He₅⁹⁺ as a bow tie: a two-sided bound from Temple's inequality, with the next level bounded by Sturmians

An electron moves around these fixed nuclei, with positions (x, y, z) in bohr:
  1: charge 2 at (0, 0, 0)
  2: charge 2 at (0.435, 0.2, 0)
  3: charge 2 at (0.435, −0.2, 0)
  4: charge 2 at (−0.435, 0.2, 0)
  5: charge 2 at (−0.435, −0.2, 0)
E is the ground-state energy. In atomic units, without the constant repulsion between the nuclei, H = −∇²/2 + V, where V is the sum over the nuclei of −(charge)/(distance from the nucleus). Write Δ for ∇².
A variational calculation with many Gaussians gives E ≈ −17.040 (computed). It guides the search, but the proof does not rely on it. The task is to bound E from both sides, without a basis set. Proved bounds are rounded outwards at each step, and the window comes from the printed bounds.

Let E₁ be the next level among states that are even in x, y and z, as the lowest one is. On these states (H − E)(H − E₁) ≥ 0, as no level lies between. For a trial state with mean ⟨H⟩ < E₁ and variance σ² = ⟨H²⟩ − ⟨H⟩², that gives
  ⟨H⟩ − σ²/(E₁ − ⟨H⟩) ≤ E ≤ ⟨H⟩ (Temple's inequality).
E₁ may be replaced by a proved lower bound that is still above ⟨H⟩, but not by a variational estimate, which is too high. So first bound E₁ from below.

Let T = (k² − ∇²)/2. By the Birman–Schwinger principle, H has as many levels below −k²/2 as −kT⁻¹V has eigenvalues above k. For one nucleus of charge Z, that operator's eigenvalues are Z/n, and its eigenfunctions are the Sturmians of shell n, which are hydrogen-like orbitals that all have the exponent k. Keep the shells n ≤ N on each nucleus, and raise its other eigenvalues to Z/(N + 1). In the inner product ⟨f|T|g⟩, that gives
  −kT⁻¹V ≤ C + F,
where the number C is the sum of Z/(N + 1) over the nuclei, and F is the sum of Z(1/n − 1/(N + 1)) times the projection on each shell that is kept. F has finite rank, so its eigenvalues are those of a small matrix of the Sturmians' overlaps. These are polynomials times exponentials, such as (1 + kR) exp(−kR) for two 1s Sturmians a distance R apart. If C plus F's second largest eigenvalue on these states is at most k, then E₁ ≥ −k²/2. Each step tries one more shell on each group of nuclei, up to N = 3, and keeps the best if it gains enough. Here are the smallest such k, rounded up, as shells are added, where N is listed for the groups of nuclei {1} and {2, 3, 4, 5}:
  N | size of the matrix | C | k | F's two largest eigenvalues | −k²/2, rounded down
  1, 1 | 2 | 5.000 | 5.68 | 1.735, 0.673 | −16.2
  2, 1 | 3 | 4.667 | 5.56 | 2.020, 0.893 | −15.5
  1, 2 | 5 | 3.667 | 4.62 | 2.962, 0.946 | −10.7 (kept)
  2, 2 | 6 | 3.333 | 4.39 | 3.389, 1.050 | −9.7
  1, 3 | 11 | 3.000 | 4.21 | 3.795, 1.204 | −8.9 (kept)
  2, 3 | 12 | 2.667 | 3.98 | 4.254, 1.304 | −8.0 (kept)
One more step, not shown, raises the bound by less than 5% of its distance from the computed E, so it is not kept. At k = 3.98, the condition was verified in interval arithmetic, which proves E₁ ≥ −8.

Terms that are alike share a coefficient, and are written as sums:
  Σ is over all the nuclei
  Σ_A is over nucleus 1
  Σ_B is over nuclei 2, 3, 4 and 5
  Σ_K is over the pairs (2, 3) and (4, 5), 0.40 apart
  Σ_L is over the pairs (1, 2), (1, 3), (1, 4) and (1, 5), 0.48 apart
  Σ_T is over the triples (1, 2, 3) and (1, 4, 5)
Inside a sum, a, b and d are the electron's distances from the first, second and third nucleus. So |∇a| = 1 and Δa = 2/a, and c = ∇a·∇b is the cosine of the angle between the directions to the two nuclei. Also r² = x² + y² + z².

Now take ψ = P, with P a combination of Slater-like functions, so that Hψ = VP − ΔP/2. The variance is the mean square of Hψ/ψ − ⟨H⟩, the deviation of the local energy. The tables of regions show where that is large, but do not steer the search. Each round scans a fixed list of functions, with exponents and constants sized from the variational calculation, skipping any that are nearly combinations of those in use. Of the candidates that do not raise ⟨H⟩ too far, it keeps the one that gives the least σ². The others shown are sampled afterwards, favouring a low σ² or ⟨H⟩ but leaving out near-ties with the one kept. These rounds are only computed, and the last state is then treated rigorously.

Using the computed E, draw an exponent at random near 0.9√(−2E), and round it. Start with equal orbitals on all the nuclei, P = Σ(exp(−5.3a)).
Then ⟨H⟩ ≈ −16.0 and σ² ≈ 95. Temple's correction is about 95/8.0 ≈ 12.

Round 1. The variance comes from these regions:
  region | probability | share of σ² | mean deviation there
  within 0.1 of nucleus 1 | 2% | 12% | 16
  within 0.1 of nucleus 2, 3, 4 or 5 | 5% | 71% | 25
  in between | 86% | 16% | −1.7
  over 0.5 from every nucleus | 7% | 1% | −2.4
Some of the candidates have these Laplacians:
  f = Σ_K(b² exp(−5.3a) + a² exp(−5.3b)), Δf = Σ_K((6 − 10.6b²/a + 28.09b² − 21.2bc) exp(−5.3a) + (6 − 10.6a²/b + 28.09a² − 21.2ac) exp(−5.3b)).
  f = Σ_A(exp(−10a)), Δf = Σ_A((100 − 20/a) exp(−10a)).
  f = Σ_L((b² − a²) exp(−15b)), Δf = Σ_L((30a²/b − 90b − 225a² + 60ac + 225b²) exp(−15b)).
  f = Σ_L((a + b) exp(−2.65a − 2.65b)), Δf = Σ_L((2/a − 5.3(a + b)/a + 2/b − 5.3(a + b)/b − 10.6(1 + c) + 14.045(1 + c)(a + b)) exp(−2.65a − 2.65b)).
  f = exp(−5.3√(0.2 + r²)), Δf = (28.09r²/(0.2 + r²) + 5.3r²/((0.2 + r²)√(0.2 + r²)) − 15.9/√(0.2 + r²)) exp(−5.3√(0.2 + r²)).
  f = Σ_B(exp(−5.3a)/(0.3 + a)), Δf = Σ_B((−10.6/(a(0.3 + a)) + 28.09/(0.3 + a) − 2/(a(0.3 + a)²) + 10.6/(0.3 + a)² + 2/(0.3 + a)³) exp(−5.3a)).
With the coefficients that minimize σ² for each of the 89 candidates, the results include:
  function | its coefficient | ⟨H⟩ | σ²
  Σ_K(b² exp(−5.3a) + a² exp(−5.3b)) | 4.0 | −15.11 | 78.4
  Σ_A(exp(−10a)) | −0.33 | −15.92 | 85.2
  Σ_L((b² − a²) exp(−15b)) | 1.3 | −16.32 | 35.8
  Σ_L((a + b) exp(−2.65a − 2.65b)) | 3.9 | −16.76 | 4.84
  exp(−5.3√(0.2 + r²)) | 23 | −16.95 | 4.63
  Σ_B(exp(−5.3a)/(0.3 + a)) | −0.15 | −16.58 | 32.8
  Σ_T(exp(−1.8a − 1.8b − 1.8d)) | 29 | −16.87 | 4.34
Keep Σ_T(exp(−1.8a − 1.8b − 1.8d)). Rounded, P = Σ(exp(−5.3a)) + 30 Σ_T(exp(−1.8a − 1.8b − 1.8d)).
Then ⟨H⟩ ≈ −16.87 and σ² ≈ 4.3. Temple's correction is about 4.3/8.9 ≈ 0.48.

Round 2. The variance comes from these regions:
  region | probability | share of σ² | mean deviation there
  within 0.1 of nucleus 1 | 2% | under 0.5% | −0.7
  within 0.1 of nucleus 2, 3, 4 or 5 | 3% | 9% | 2.7
  in between | 88% | 87% | within ±0.05
  over 0.5 from every nucleus | 7% | 4% | −1.5
Some of the candidates have these Laplacians:
  f = Σ_K(exp(−4.24a − 1.06b) + exp(−1.06a − 4.24b)), Δf = Σ_K((−8.48/a − 2.12/b + 1.1236(17 + 8c)) exp(−4.24a − 1.06b) + (−2.12/a − 8.48/b + 1.1236(17 + 8c)) exp(−1.06a − 4.24b)).
  f = Σ_L((a + b)² exp(−2.65a − 2.65b)), Δf = Σ_L((4(a + b)/a − 5.3(a + b)²/a + 4(a + b)/b − 5.3(a + b)²/b + 4(1 + c) − 21.2(1 + c)(a + b) + 14.045(1 + c)(a + b)²) exp(−2.65a − 2.65b)).
  f = Σ_A(a² exp(−10a)), Δf = Σ_A((6 − 60a + 100a²) exp(−10a)).
  f = Σ_K(exp(−5.3a − 2.65b) + exp(−2.65a − 5.3b)), Δf = Σ_K((−10.6/a − 5.3/b + 7.0225(5 + 4c)) exp(−5.3a − 2.65b) + (−5.3/a − 10.6/b + 7.0225(5 + 4c)) exp(−2.65a − 5.3b)).
  f = Σ_L(ab exp(−2.65a − 2.65b)), Δf = Σ_L((2a/b + 2b/a − 5.3a(2 + c) − 5.3b(2 + c) + 2c + 14.045ab(1 + c)) exp(−2.65a − 2.65b)).
With the coefficients that minimize σ² for each of the 88 candidates, the results include:
  function | its coefficient | ⟨H⟩ | σ²
  exp(−5.3√(0.2 + r²)) | 21 | −17.029 | 0.870
  Σ_L((a + b) exp(−2.65a − 2.65b)) | 3.5 | −16.984 | 0.851
  Σ_K(exp(−4.24a − 1.06b) + exp(−1.06a − 4.24b)) | −1.2 | −16.921 | 3.63
  Σ_L((a + b)² exp(−2.65a − 2.65b)) | 2.0 | −16.916 | 2.21
  Σ_A(a² exp(−10a)) | 38 | −16.887 | 4.12
  Σ_K(exp(−5.3a − 2.65b) + exp(−2.65a − 5.3b)) | −1.8 | −16.975 | 2.14
  Σ_L(ab exp(−2.65a − 2.65b)) | 5.3 | −16.917 | 2.68
Keep Σ_L((a + b) exp(−2.65a − 2.65b)). Rounded, P = Σ(exp(−5.3a)) + 10 Σ_T(exp(−1.8a − 1.8b − 1.8d)) + 3.5 Σ_L((a + b) exp(−2.65a − 2.65b)).
Then ⟨H⟩ ≈ −16.984 and σ² ≈ 0.85. Temple's correction is about 0.85/9.0 ≈ 0.094.

Round 3. The variance comes from these regions:
  region | probability | share of σ² | mean deviation there
  within 0.1 of nucleus 1 | 1% | 16% | −2.7
  within 0.1 of nucleus 2, 3, 4 or 5 | 3% | 5% | 0.7
  in between | 85% | 66% | −0.1
  over 0.5 from every nucleus | 11% | 13% | 0.9
Some of the candidates have these Laplacians:
  f = Σ_K(b exp(−5.3a) + a exp(−5.3b)), Δf = Σ_K((2/b − 10.6b/a + 28.09b − 10.6c) exp(−5.3a) + (2/a − 10.6a/b + 28.09a − 10.6c) exp(−5.3b)).
  f = Σ_L(exp(−5.3b)/(0.3 + a)), Δf = Σ_L((−10.6/(b(0.3 + a)) + 28.09/(0.3 + a) − 2/(a(0.3 + a)²) + 10.6c/(0.3 + a)² + 2/(0.3 + a)³) exp(−5.3b)).
  f = Σ_A(a exp(−5.3a)), Δf = Σ_A((2/a − 21.2 + 28.09a) exp(−5.3a)).
With the coefficients that minimize σ² for each of the 87 candidates, the results include:
  function | its coefficient | ⟨H⟩ | σ²
  Σ_K(b exp(−5.3a) + a exp(−5.3b)) | −0.43 | −16.988 | 0.804
  Σ_L(exp(−5.3b)/(0.3 + a)) | −0.31 | −16.989 | 0.731
  Σ_L(ab exp(−2.65a − 2.65b)) | −9.5 | −17.029 | 0.251
  Σ_A(a exp(−5.3a)) | −1.4 | −16.983 | 0.803
Keep Σ_L(ab exp(−2.65a − 2.65b)). Rounded, P = Σ(exp(−5.3a)) + 11 Σ_T(exp(−1.8a − 1.8b − 1.8d)) + 8.4 Σ_L((a + b) exp(−2.65a − 2.65b)) − 9.5 Σ_L(ab exp(−2.65a − 2.65b)).
Then ⟨H⟩ ≈ −17.029 and σ² ≈ 0.25. Temple's correction is about 0.25/9.0 ≈ 0.028.

Round 4. The variance comes from these regions:
  region | probability | share of σ² | mean deviation there
  within 0.1 of nucleus 1 | 2% | 2% | −0.03
  within 0.1 of nucleus 2, 3, 4 or 5 | 3% | 8% | −0.3
  in between | 86% | 86% | within ±0.05
  over 0.5 from every nucleus | 9% | 4% | −0.07
Some of the candidates have these Laplacians:
  f = Σ_L(exp(−2.65a − 5.3b)), Δf = Σ_L((−5.3/a − 10.6/b + 7.0225(5 + 4c)) exp(−2.65a − 5.3b)).
  f = Σ_L(a² exp(−5.3b)), Δf = Σ_L((6 − 10.6a²/b + 28.09a² − 21.2ac) exp(−5.3b)).
  f = Σ_L((b² − a²) exp(−10b)), Δf = Σ_L((20a²/b − 60b − 100a² + 40ac + 100b²) exp(−10b)).
  f = Σ_A(a² exp(−15a)), Δf = Σ_A((6 − 90a + 225a²) exp(−15a)).
  f = Σ_B(exp(−5.3a)/(1 + a)), Δf = Σ_B((−10.6/(a(1 + a)) + 28.09/(1 + a) − 2/(a(1 + a)²) + 10.6/(1 + a)² + 2/(1 + a)³) exp(−5.3a)).
With the coefficients that minimize σ² for each of the 86 candidates, the results include:
  function | its coefficient | ⟨H⟩ | σ²
  Σ_L(exp(−2.65a − 5.3b)) | 8.0 | −17.0365 | 0.0785
  Σ_L(a² exp(−5.3b)) | −0.76 | −17.0331 | 0.199
  Σ_L((b² − a²) exp(−10b)) | no gain (meaning under about 1%)
  exp(−5.3√(0.2 + r²)) | 9.5 | −17.0354 | 0.152
  Σ_A(a² exp(−15a)) | 19 | −17.0300 | 0.233
  Σ_B(exp(−5.3a)/(1 + a)) | 0.15 | −17.0293 | 0.246
Keep Σ_L(exp(−2.65a − 5.3b)). Rounded, P = Σ(exp(−5.3a)) + 22 Σ_T(exp(−1.8a − 1.8b − 1.8d)) + 30 Σ_L((a + b) exp(−2.65a − 2.65b)) − 35 Σ_L(ab exp(−2.65a − 2.65b)) + 8 Σ_L(exp(−2.65a − 5.3b)).
Then ⟨H⟩ ≈ −17.0367 and σ² ≈ 0.081. Temple's correction is about 0.081/9.0 ≈ 0.0090.
One more round finds a smaller σ², but it is below the search's preset floor on σ², so that state is not kept, and the search stops.

For the last state kept, integration with interval arithmetic on boxes, with separate bounds at the nuclei and far away, gives −17.03742 ≤ ⟨H⟩ ≤ −17.03593 and σ² ≤ 0.0815. Temple's correction is at most 0.0815/9.03 ≤ 0.00903, which proves −17.04645 ≤ E ≤ −17.03593, a window of 0.011.